Is there a bond in the 3dδ state of BeLi⁶⁺?

An electron in ℝ³ has H = −½Δ − 4/r_A − 3/r_B in atomic units, with A and B fixed R apart. In ξ = (r_A+r_B)/R and η = (r_B−r_A)/R, the level that becomes 3d in the united atom, 3dδ, has axial angular momentum m = 2, no node in ξ and no node in η. With its energy E(R), does W = E + 12/R have a well, or dip under its limit at infinite R?

Bounds are rounded outwards (lower ones down, upper ones up), with R²E rounded down and distances after "good to" up. The percentage and the limit on t come from the printed numbers, and are rounded down.

At large R, 3dδ becomes A's n = 3 parabolic state with n₁ = 0, n₂ = 0, at −8/9. There W ≈ −8/9 + 9/R + 27/(4R³) (uncertified), which repels at long range through the charges 3 and 3 of the fragments.

With E = −2p²/R², 2r_Ar_B(H−E) is the sum of X = −∂(ξ²−1)∂ + 4/(ξ²−1) + p²(ξ²−1) − 7Rξ on ξ > 1 and Y = −∂(1−η²)∂ + 4/(1−η²) + p²(1−η²) − Rη on |η| < 1. X's lowest eigenvalue α and Y's lowest β grow with p and cancel at the level, so 3dδ lies above a trial energy exactly when α + β > 0 there. On Laguerre and Legendre series, X and Y are diagonal plus a sum of squares. Dropping the squares beyond a cut gives exact floors under α and β, and zeroing the coefficients beyond it gives ceilings. At R = 20, cuts at N Laguerre and L Legendre terms give:
N | L | W ≥ | W ≤ | above −8/9?
2 | 2 | −2.700 | −0.012 | undecided
2 | 4 | −2.141 | −0.200 | undecided
2 | 6 | −1.464 | −0.342 | undecided
2 | 8 | −0.813 | −0.413 | yes
2 | 10 | −0.480 | −0.434 | yes
2 | 12 | −0.441 | −0.437 | yes

By the virial theorem the product RE falls as R grows, with slope −⟨−½Δ⟩. So a floor under E at R keeps W ≥ −8/9 inwards as far as (RE + 12)/(−8/9). From R = 60:
E(60) ≥ −0.939, so RW ≥ 60×(−0.939) + 12 = −44.34, good to 50.
E(50) ≥ −0.949, so RW ≥ 50×(−0.949) + 12 = −35.45, good to 40.
E(40) ≥ −0.964, so RW ≥ 40×(−0.964) + 12 = −26.56, good to 30.
E(30) ≥ −0.989, so RW ≥ 30×(−0.989) + 12 = −17.67, good to 20.
E(20) ≥ −1.04, so RW ≥ 20×(−1.04) + 12 = −8.8, good to 10.
E(10) ≥ −1.19, so RW ≥ 10×(−1.19) + 12 = 0.1, which isn't negative.
These 6 steps (40 ms) prove W ≥ −8/9 for all R ≤ 60. They exclude neither a well above −8/9 nor one beyond 60. The 9/R alone would allow steps of 9/(8/9) ≈ 10.1; the first is 10, and the shortest but the last 10.

As the lowest level of its symmetry, 3dδ also has a concave R²E, since in lengths scaled by R it is the minimum of expectation values that are linear in R. So its chords are floors, and 3 of them (with coefficients shown rounded) do the same work:
0 to 10: R²E from 0 to −118.45, so W ≥ 0.155/R ≥ 0.0155
10 to 30: R²E from −118.45 to −889.81, so W ≥ 267.23/R² − 26.568/R ≥ −0.6604
30 to 60: R²E from −889.81 to −3379.9, so W ≥ 1600.28/R² − 71.003/R ≥ −0.7876

At R = 20, E ≤ −1.0381 lies at least 0.149 under −8/9, which is at least 24.8% of the repulsion 12/20. Multiplying both charges by t and dividing R by t multiplies E by t² and the repulsion by t³, so 3dδ would dip under its limit for t < 0.248.